Weighted clusters for the mixed-field Ising antiferromagnet on the sodalite net, g = 2, h = 1.5

Spins 1/2 with Pauli matrices X, Y, Z sit on the infinite sodalite net (the edges of packed truncated octahedra). Its 3D cell has six sites (A1 to A6), and A5(0,0,−1) is A5 shifted by (0,0,−1) cells. Each cell's twelve bonds are equivalent, with J = 1: A1–A2, A1–A3, A1–A4, A1–A5(0,0,−1), A2–A3(−1,0,0), A2–A5, A2–A6, A3–A4(0,−1,0), A3–A6(0,−1,−1), A4–A5(1,1,0), A4–A6, A5–A6(0,−1,0).
H = Σ J ZᵢZⱼ − h Σ Xᵢ − g Σ Zᵢ counts each bond once, with g = 2 and h = 1.5. Bound the ground-state energy per site, e.

Bounds are rounded outwards (lower ones down, upper ones up). Gaps and percentages come from the printed numbers.

Let z be the mean of ⟨ZZ⟩ over the bonds, x that of ⟨X⟩ over the sites and m that of ⟨Z⟩ over the sites. Then e = 2z − 1.5 x − 2m. A site's X term anticommutes with its half of its bonds plus its Z term, of norm 4. Their squares add, so e ≥ −√(1.5² + 4²) ≥ −4.2721.

Any state bounds e from above. These repeat a unit along the given cell vectors, perhaps with commuting or disjoint gates on top, so that interval arithmetic can evaluate them on the infinite lattice.
optimized unit | repeated by | e ≤
twelve unentangled spins | (1,1,0) (1,0,1) (0,1,1) | −2.3569
twelve spins with 24 commuting gates exp(−iθSᶻSᶻ), one a bond, in local axes | (1,1,0) (1,0,1) (0,1,1) | −2.3625
one 14-site and one 10-site cluster | (2,2,0) (1,0,1) (0,1,1) | −2.3604
one 12-site cluster joined by three 4-site gates | (1,1,0) (1,0,1) (0,1,1) | −2.3629

For Anderson's cluster bound, spread one cell's total couplings, 12 for z, −9 for x and −12 for m, over the matching terms in a cluster, to make an operator W. Averaged over its symmetry copies, ⟨W⟩ = 6e in the ground state, so e ≥ λ/6 for its lowest eigenvalue λ. The weights can be tuned, and other terms added with weights that cancel over equivalent places, since neither changes that average. These are six of 37 clusters tried with tuned weights, each the best trade-off of bound and simplicity in its size range, except II, picked as a weaker contrast:
I, A1 with its four neighbours: A1, A2, A3, A4, A5(0,0,−1)
II, a hexagon: A1, A2, A5, A6(0,−1,0), A4(0,−1,0), A3
III, A1 with its four neighbours and two further sites: A1, A2, A3, A4, A5(0,0,−1), A6, A6(0,−1,−1)
IV, a bond with its six neighbours: A1, A2, A4, A6, A3, A5, A3(−1,0,0), A5(0,0,−1)
V, a square with six of its eight neighbours: A1, A2, A6, A4, A3(0,1,0), A5(1,1,0), A3, A5(0,1,0), A5(0,0,−1), A3(0,1,1)
VI, a square with its eight neighbours: A1, A2, A6, A4, A3, A5, A3(−1,0,0), A3(0,1,0), A5(0,1,0), A5(0,0,−1), A3(0,1,1), A5(1,1,0)

The table has certified lower bounds on e, with the number of free weights in brackets. The gap is from a row's best bound to the best trial state's energy, relative to that energy's magnitude, 2.3629.
cluster | sites | bonds | equal weights | tuned weights | added pair terms | added three-site terms | gap | seconds
I | 5 | 4 | −3.4260 | −2.3945 (2) | −2.3945 (3) | none free | 1.3% | <0.1
II | 6 | 6 | −2.4030 | none free | none free | none free | 1.7% | <0.1
III | 7 | 8 | −2.6355 | −2.3779 (5) | −2.3748 (15) | −2.3742 (39) | 0.48% | 0.4
IV | 8 | 8 | −2.6208 | −2.3723 (7) | −2.3690 (29) | −2.3689 (113) | 0.25% | 2
V | 10 | 10 | −2.8923 | −2.3683 (11) | −2.3655 (55) | not run | 0.11% | 10
VI | 12 | 12 | −2.6687 | −2.3665 (3) | −2.3645 (12) | not run | 0.068% | 3
On VI, tuned weights close 99% of the gap from −2.6687 and added pair terms 0.65%. The 5 sites of I beat the 6 of II by 0.0085.

Number the sites of IV from 1 to 8. Each row's terms share its weight evenly.
for | terms | equal weight | mean in a ground state of that W | tuned weight
z | 1–2 | 1.5 | −0.694 | 3.1
z | 1–3, 2–4 | 3 | −0.747 | 3.1
z | 1–5, 1–8, 2–6, 2–7 | 6 | −0.433 | 5.2
z | 3–4 | 1.5 | −0.533 | 0.6
x | 1, 2 | −2.25 | 0.462 | −5.7
x | 3, 4 | −2.25 | 0.568 | −1.5
x | 5, 6, 7, 8 | −4.5 | 0.653 | −1.8
m | 1, 2 | −3 | −0.112 | −7.2
m | 3, 4 | −3 | 0.204 | −2.1
m | 5, 6, 7, 8 | −6 | 0.585 | −2.7
Equal weights let m be −0.112 on site 1 but 0.585 on the equivalent site 5. Tuning gives these two terms the weights −3.6 and −0.68, and both means become 0.106 in a mixture of the tuned W's lowest states. With these rounded weights, interval Cholesky factorization proves W ≥ −14.2347, so e ≥ −2.3725. The table's −2.3723 comes from a separate certificate, with the weights tuned to seven decimals.

The best lower bound is the table's entry for VI with added pair terms, whose certificate isn't printed. So −2.3645 ≤ e ≤ −2.3629. Diagonalizing 12 sites with periods (1,1,0) (1,0,1) (0,1,1) gives an uncertified −2.3640.

Retuning cluster V, without added terms, at other values of g gives these bounds, beside its uncertified means:
g | e ≥ | z | x | m
0.5 | −2.2908 | −0.84 | 0.40 | 0.02
1 | −2.3039 | −0.82 | 0.41 | 0.04
1.5 | −2.3281 | −0.79 | 0.44 | 0.06
2.5 | −2.4349 | −0.58 | 0.57 | 0.17
3 | −2.5480 | −0.33 | 0.68 | 0.29
4 | −2.9873 | 0.21 | 0.75 | 0.57
Used as a trial state at another g, the original ground state has energy e + (−m)(g − 2), which can't be below that row's bound. Since e ≤ −2.3629, g = 2.5 gives m ≤ (−2.4349 + 2.3629)/(−0.5) ≤ 0.144 and g = 1.5 gives m ≥ (−2.3281 + 2.3629)/0.5 ≥ 0.069.